Boundary terms in a cluster bound for the t–J model on the chain of linked pentagons at n = 4/5

Spin-½ electrons move on an infinite one-dimensional lattice with sites A, B, C, D and E in each cell, and the operators c are projected so that no site is doubly occupied. Each cell's bonds, with the far end's cell offset in brackets, are of four types:
  α (in pentagons): A–B, C–D, with t = −1, J = 0.4
  β (in pentagons): A–E, D–E, with t = −1, J = 0.4
  γ (in pentagons): B–C, with t = −1, J = 0.4
  δ (links): D–A(1), with t = −1.5, J = 0.9
Coordination numbers are 3 for A and D, and 2 for B, C and E.

  H = Σ_bonds [−t T_ij + J(S_i·S_j − (1/4) n_i n_j)],

with T_ij = Σ_σ (c†_iσ c_jσ + h.c.), n_i = n_i↑ + n_i↓ and S_i the spin at i. There are n = 4/5 electrons per site, or 4 per cell, and e is the ground-state energy per site.

Take the cluster B0 C0 D0 E0 A1, with sites numbered 1 to 5 in that order. Sites are named by position, so B1 is site B of cell 1. Which equalities between the means of equivalent operators raise its lower bound on e most, starting from equal weights?

Bounds are rounded outwards (lower ones down, upper ones up). Gaps and percentages come from the printed numbers.

Averaging a ground state over the lattice's symmetries keeps its energy and gives equivalent terms equal means. The equivalent sites are A ~ D and B ~ C. So if a cluster operator h has the same total coefficient, for each type of term, as one cell of H − μ Σ n_i, then 5e − 4μ = ⟨h⟩, which is at least the lowest level λ of h over all sectors of particle number and Sᶻ. Each bound has its own best μ, and a cluster's means refer to a mixture of the lowest states of h with the right density. The cluster has the bonds α 23, β 34, γ 12, δ 35. Equal weights give
  h = 2(T_23 + T_34) + T_12 + 1.5 T_35 + 0.8(S_2·S_3 + S_3·S_4) − 0.2(n_2 n_3 + n_3 n_4) + 0.4 S_1·S_2 − 0.1 n_1 n_2 + 0.9 S_3·S_5 − 0.225 n_3 n_5 − μ[(n_1 + n_2 + n_3 + n_4 + n_5)],
and e ≥ −0.8124 at μ ≈ 0.62. The largest sector has 30 states. Some of the means that should agree are (uncertified)
  n_3 0.581, n_5 0.866;
  n_1 0.981, n_2 0.845.

Upper bounds come from trial states. Uncorrelated sites, filled at random, have energy −0.0928. A Fermi sea with one fixed spin direction on each site (a net spin of 0.20 per site, densities that differ by up to 0.17 on equivalent sites) gives e ≤ −0.5058. Matrix-product states of bond dimension 16, 40 and 100 give e ≤ −0.6876, −0.6904 and −0.6905. A gap is the distance from a lower bound to −0.6905, relative to the energy −0.0928 + 0.6905 = 0.5977 gained over the uncorrelated sites.

If operators F and G are equivalent in the lattice, a multiple of F − G may be added to h, and the best one forces ⟨F⟩ = ⟨G⟩. We write S_ij = ½ c†_i σ c_j + h.c. (σ being the Pauli matrices). For the five types of operator whose means disagree most, among simple ones on up to three orbitals, imposing just the most violated relation gives
  n_5 − n_3, with mean 0.285: e ≥ −0.7825;
  T_14 − T_24, with mean 0.193: e ≥ −0.8108;
  n_2 T_14 − n_1 T_24, with mean 0.193: e ≥ −0.8108;
  S_1·S_24 − S_2·S_14, with mean 0.183: e ≥ −0.8081;
  n_1 − n_2, with mean 0.136: e ≥ −0.7859.
Each step below makes such trials and keeps the best, reoptimizing all coefficients. An arrow is a translation, and ~ another symmetry.
step | F | G | their sites | ⟨F⟩, ⟨G⟩ before | both after | lower bound | its rise as a share of the starting gap
1 | n_5 | n_3 | A1 ~ D0 | 0.866, 0.581 | 0.685 | −0.7825 | 25%
2 | S_1·S_24 | S_2·S_14 | B0 C0 E0 ~ C0 B0 E0 | 0.157, −0.057 | 0.037 | −0.7742 | 6.8%
3 | n_1 | n_2 | B0 ~ C0 | 0.980, 0.873 | 0.928 | −0.7561 | 15%
4 | n_2 S_1·S_4 | n_1 S_2·S_4 | C0 B0 E0 ~ B0 C0 E0 | 0.013, −0.019 | −0.003 | −0.7560 | 0.1%

At step 3 the largest mismatch, 0.111 between S_1·S_4 and S_2·S_4, would have gained 0.0014, against 0.0181 for the one kept. Steps 2 and 4 bring in operators that h did not contain. Rounded to three decimals, the final certificate, at μ = 1.496, adds to h
  0.842(n_5 − n_3) + 0.263(S_1·S_24 − S_2·S_14) + 1.558(n_1 − n_2) + 0.039(n_2 S_1·S_4 − n_1 S_2·S_4).
With 0, 1, 2, … electrons the lowest levels are about 0.00, −5.53, −8.64, −9.745, −9.764, −9.49. The proved minimum gives e ≥ [−9.7636 + 1.496 × 4]/5 ≥ −0.7560.

Optimizing the weights of H's terms imposes 2 relations and gives −0.7622. Whole families add to that:
family | more relations | lower bound | share of that gap closed
+ T_ij | 1 | −0.7561 | 8.5%
+ n_k T_ij | 1 | −0.7561 | 8.5%
+ S_k·S_ij | 1 | −0.7561 | 8.5%
+ n_k S_i·S_j | 1 | −0.7610 | 1.7%
+ S_i·S_j | 1 | −0.7611 | 1.5%
+ the families on up to two orbitals together | 3 | −0.7560 | 8.6%
+ the families on up to three orbitals together | 6 | −0.7560 | 8.6%
The single families' largest mismatches at the optimized weights are T_14 0.182 against T_24 −0.139; n_2 T_14 0.182 against n_1 T_24 −0.139; S_1·S_24 0.121 against S_2·S_14 −0.121; n_1 S_2·S_4 0.053 against n_2 S_1·S_4 −0.063; S_2·S_4 0.043 against S_1·S_4 −0.069.
The family n_i n_j, with one relation, gains next to nothing alone and has no row. The last row took <0.1 s from a warm start, and the four chosen relations reach 100% of its gain over their starting point.

The gap 0.0655 of the best bound splits among the terms of H by the difference of their uncertified means:
term | coefficient per site | mean in the bound | in the best trial state | part of the gap
T_ij on α bonds | 0.4 | −0.28586 | −0.35398 | −0.0272
S_i·S_j on α bonds | 0.16 | −0.09147 | −0.19522 | −0.0166
n_i n_j on α bonds | −0.04 | 0.62582 | 0.59894 | 0.0011
T_ij on β bonds | 0.4 | −0.55053 | −0.36152 | 0.0756
S_i·S_j on β bonds | 0.16 | −0.29294 | −0.24125 | 0.0083
n_i n_j on β bonds | −0.04 | 0.44544 | 0.58675 | −0.0057
T_ij on γ bonds | 0.2 | −0.13225 | −0.30024 | −0.0336
S_i·S_j on γ bonds | 0.08 | −0.62950 | −0.40636 | 0.0179
n_i n_j on γ bonds | −0.02 | 0.85747 | 0.68471 | 0.0035
T_ij on δ bonds | 0.3 | −0.59407 | −0.42223 | 0.0516
S_i·S_j on δ bonds | 0.18 | −0.15052 | −0.17156 | −0.0038
n_i n_j on δ bonds | −0.045 | 0.39418 | 0.51833 | −0.0056

Result: −0.7560 ≤ e ≤ −0.6905, a gap of 11%. The lower bound comes from step 4, as worked above. The best mean-field energy found, −0.5058, is too high by 0.1847 to 0.2502.